Contact forces on a line: energy bounds for AAAABBB with masses 1 : 4

Particles on a continuous line, at zero total momentum, have H = Σpᵢ²/2mᵢ − Σgᵢⱼ δ(xᵢ − xⱼ), with ħ = 1, masses m_A = 1 and m_B = 4, and couplings g_AA = −1, g_AB = 1 and g_BB = 2. Like particles are bosons. Bound the bottom E of the spectrum of AAAABBB, and test its stability.

Bounds given as decimals are rounded outwards (lower ones down, upper ones up), and decimal values of ε down. Percentages come from the printed numbers.

Pairs. If the kinetic energy is shared out as Σaᵢⱼpᵢⱼ², with pᵢⱼ conjugate to xᵢ − xⱼ, each attractive pair contributes at least −g²/4a. With μ the reduced mass, the naive a = 1/(12μ) drops the pairs' overall motion, and Hall and Post's a = (mᵢ + mⱼ)/(2μΣm) does not. Their optimized version also mixes spectators' momenta into each pᵢⱼ (particles are numbered alphabetically). Percentages are gaps to the best upper bound, relative to its size.
The attractive pairs AB and BB get a = (5/48, 1/24) and E ≥ 12 × (−12/5) + 3 × (−24) = −504/5 (329%), or a = (25/128, 1/8) and E ≥ 12 × (−32/25) + 3 × (−8) = −984/25 (67%). With p₁₅ = (p₁ − p₅)/2 − (7/17)(p₂ + p₃ + p₄) − (143/340)(p₆ + p₇) and p₅₆ = (p₅ − p₆)/2, the shares can be a = (0.20043, 0.15992), rounded down, and E ≥ −33.73 (44%).

Orderings. Cut space into the orderings of the particles, and split each contact's g into shares y and y′ for the two orderings that meet there. In one ordering, give the particles numbers u that step up by y from left to right. Completing the squares |∂ᵢΨ + 2mᵢuᵢΨ|², with Σmu shifted to 0, absorbs those shares and leaves the energy ε = −2[Σmu² − (Σmu)²/Σm], so E ≥ min ε. One choice is y = g/2. Another is Barta's, 2mᵢuᵢ = −∂ᵢ ln ψ for ψ = exp(−Σκᵢⱼ|xᵢ − xⱼ|) with κ = μg, and then ε is ψ's local energy. Mirror images are counted together.
Here κ = −1/2 (AA), 4/5 (AB) and 4 (BB).
ordering | ε for y = g/2 | 2mu from ψ | its ε
AAAABBB | −175/8 | −9/10, −19/10, −29/10, −39/10, −24/5, 16/5, 56/5 | −1693/50
AAABABB | −703/32 | −9/10, −19/10, −29/10, −32/5, −23/10, 16/5, 56/5 | −1557/50
AAABBAB | −727/32 | −9/10, −19/10, −29/10, −32/5, 8/5, −7/10, 56/5 | −1389/50
AAABBBA | −871/32 | −9/10, −19/10, −29/10, −32/5, 8/5, 48/5, 9/10 | −1189/50
AABAABB | −13 | −9/10, −19/10, −8, −13/10, −23/10, 16/5, 56/5 | −1533/50
AABABAB | −727/32 | −9/10, −19/10, −8, −13/10, 8/5, −7/10, 56/5 | −273/10
AABABBA | −871/32 | −9/10, −19/10, −8, −13/10, 8/5, 48/5, 9/10 | −233/10
AABBAAB | −15 | −9/10, −19/10, −8, 0, 3/10, −7/10, 56/5 | −1309/50
AABBABA | −879/32 | −9/10, −19/10, −8, 0, 3/10, 48/5, 9/10 | −1109/50
AABBBAA | −29 | −9/10, −19/10, −8, 0, 8, 19/10, 9/10 | −1021/50
ABAAABB | −255/32 | −9/10, −48/5, −3/10, −13/10, −23/10, 16/5, 56/5 | −1621/50
ABAABAB | −103/8 | −9/10, −48/5, −3/10, −13/10, 8/5, −7/10, 56/5 | −1453/50
ABAABBA | −33/2 | −9/10, −48/5, −3/10, −13/10, 8/5, 48/5, 9/10 | −1253/50
ABABAAB | −447/32 | −9/10, −48/5, −3/10, 0, 3/10, −7/10, 56/5 | −1397/50
ABABABA | −26 | −9/10, −48/5, −3/10, 0, 3/10, 48/5, 9/10 | −1197/50
ABBAAAB | −311/32 | −9/10, −48/5, −8/5, 13/10, 3/10, −7/10, 56/5 | −1453/50
BAAAABB | −55/8 | −56/5, 7/10, −3/10, −13/10, −23/10, 16/5, 56/5 | −1821/50
BAAABAB | −223/32 | −56/5, 7/10, −3/10, −13/10, 8/5, −7/10, 56/5 | −1653/50
BAABAAB | −5 | −56/5, 7/10, −3/10, 0, 3/10, −7/10, 56/5 | −1597/50
Halving is limited by AABBBAA, where u = (0, −1/2, 0, 1, 2, 5/2, 2) and E ≥ −2[61/2 − 16²/16] = −29 (23%). Barta's choice is limited by BAAAABB, and gives E ≥ −1821/50 (55%).

Best shares. Maximizing min ε, with y + y′ ≥ g at each contact, is a convex problem, whose solution is rounded here. The last column compares its multipliers with the orderings' probabilities in the best one-term trial state, each rounded so that they add up to 1.
ordering | y | ε | probability
AAAABBB | −0.46, −0.5, −0.5, 0.7, 1, 1 | −23.92 | 0.092 / 0.033
AAABABB | −0.5, −0.5, 0.27, 0.3, 0.85, 1 | −23.89 | 0.048 / 0.024
AAABBAB | −0.5, −0.5, 0.31, 1, 0.15, 1.04 | −24.03 | 0.055 / 0.030
AAABBBA | −0.5, −0.5, 0.46, 1, 1, −0.04 | −23.92 | 0.258 / 0.256
AABAABB | −0.5, −0.11, 0.73, −0.5, 1.01, 1 | −23.97 | 0.018 / 0.013
AABABAB | −0.5, −0.1, 0.69, 0.44, −0.01, 1.18 | −23.81 | 0.022 / 0.016
AABABBA | −0.5, 0.03, 0.54, 0.62, 1, −0.18 | −23.99 | 0.115 / 0.135
AABBAAB | −0.5, −0.07, 1, 0.56, −0.5, 1.22 | −23.83 | 0.022 / 0.017
AABBABA | −0.5, 0.07, 1, 0.38, 0.79, −0.22 | −23.97 | 0.120 / 0.147
AABBBAA | −0.5, 0.21, 1, 1, 0.21, −0.5 | −23.88 | 0.172 / 0.246
ABAAABB | −0.46, 1.11, −0.5, −0.5, 1.16, 1 | −23.96 | 0.005 / 0.004
ABAABAB | −0.47, 1.1, −0.5, 0.61, −0.16, 1.31 | −23.78 | 0.006 / 0.005
ABAABBA | −0.37, 0.97, −0.5, 0.78, 1, −0.31 | −23.75 | 0.035 / 0.041
ABABAAB | −0.47, 1.07, 0.06, 0.39, −0.5, 1.35 | −23.73 | 0.006 / 0.005
ABABABA | −0.35, 0.93, 0.22, 0.22, 0.93, −0.35 | −23.92 | 0.019 / 0.022
ABBAAAB | −0.43, 1, 0.94, −0.5, −0.5, 1.37 | −24.05 | 0.005 / 0.005
BAAAABB | 1.46, −0.5, −0.5, −0.5, 1.29, 1 | −24.09 | 0.001 / <0.001
BAAABAB | 1.47, −0.5, −0.5, 0.76, −0.29, 1.43 | −23.82 | 0.001 / 0.001
BAABAAB | 1.47, −0.5, 0.24, 0.24, −0.5, 1.47 | −23.93 | <0.001 / <0.001
So E ≥ −24.09, and with six decimals in y, E ≥ −23.92 (1.8%, 0.2 s).

Upper bounds. The state exp(−Σ c × gap between neighbours) is continuous if each rate c depends only on the two groups that the gap separates, and an ordering then has weight Π1/c, as does its mirror image.
Barta's ψ has c = 9/10 (A|AAABBB), 56/5 (B|AAAABB), 14/5 (AA|AABBB), 21/2 (AB|AAABB), 72/5 (BB|AAAAB), 57/10 (AAA|ABBB), 54/5 (AAB|AABB), 121/10 (ABB|AAAB) and 48/5 (BBB|AAAA), and the weighted mean of its ε gives E ≤ −23.12. Rates (1.3, 11, 3.3, 11, 14, 5.8, 11, 12, 8.6) give −23.36, and a sum of six such terms gives −23.50 (14 s).

Result. The same method bounds the fragments, whose energies are the break-up thresholds. For the whole cluster, −23.92 ≤ E ≤ −23.50. The thresholds obey E(AAABBB) ≥ −23.01, E(AABBB) + E(AA) ≥ −21.53, E(ABBB) + E(AAA) ≥ −19.26 and E(AAAA) + E(BBB) ≥ −16.00, and the rest are no lower than the last, so AAAABBB is stable by at least 0.49.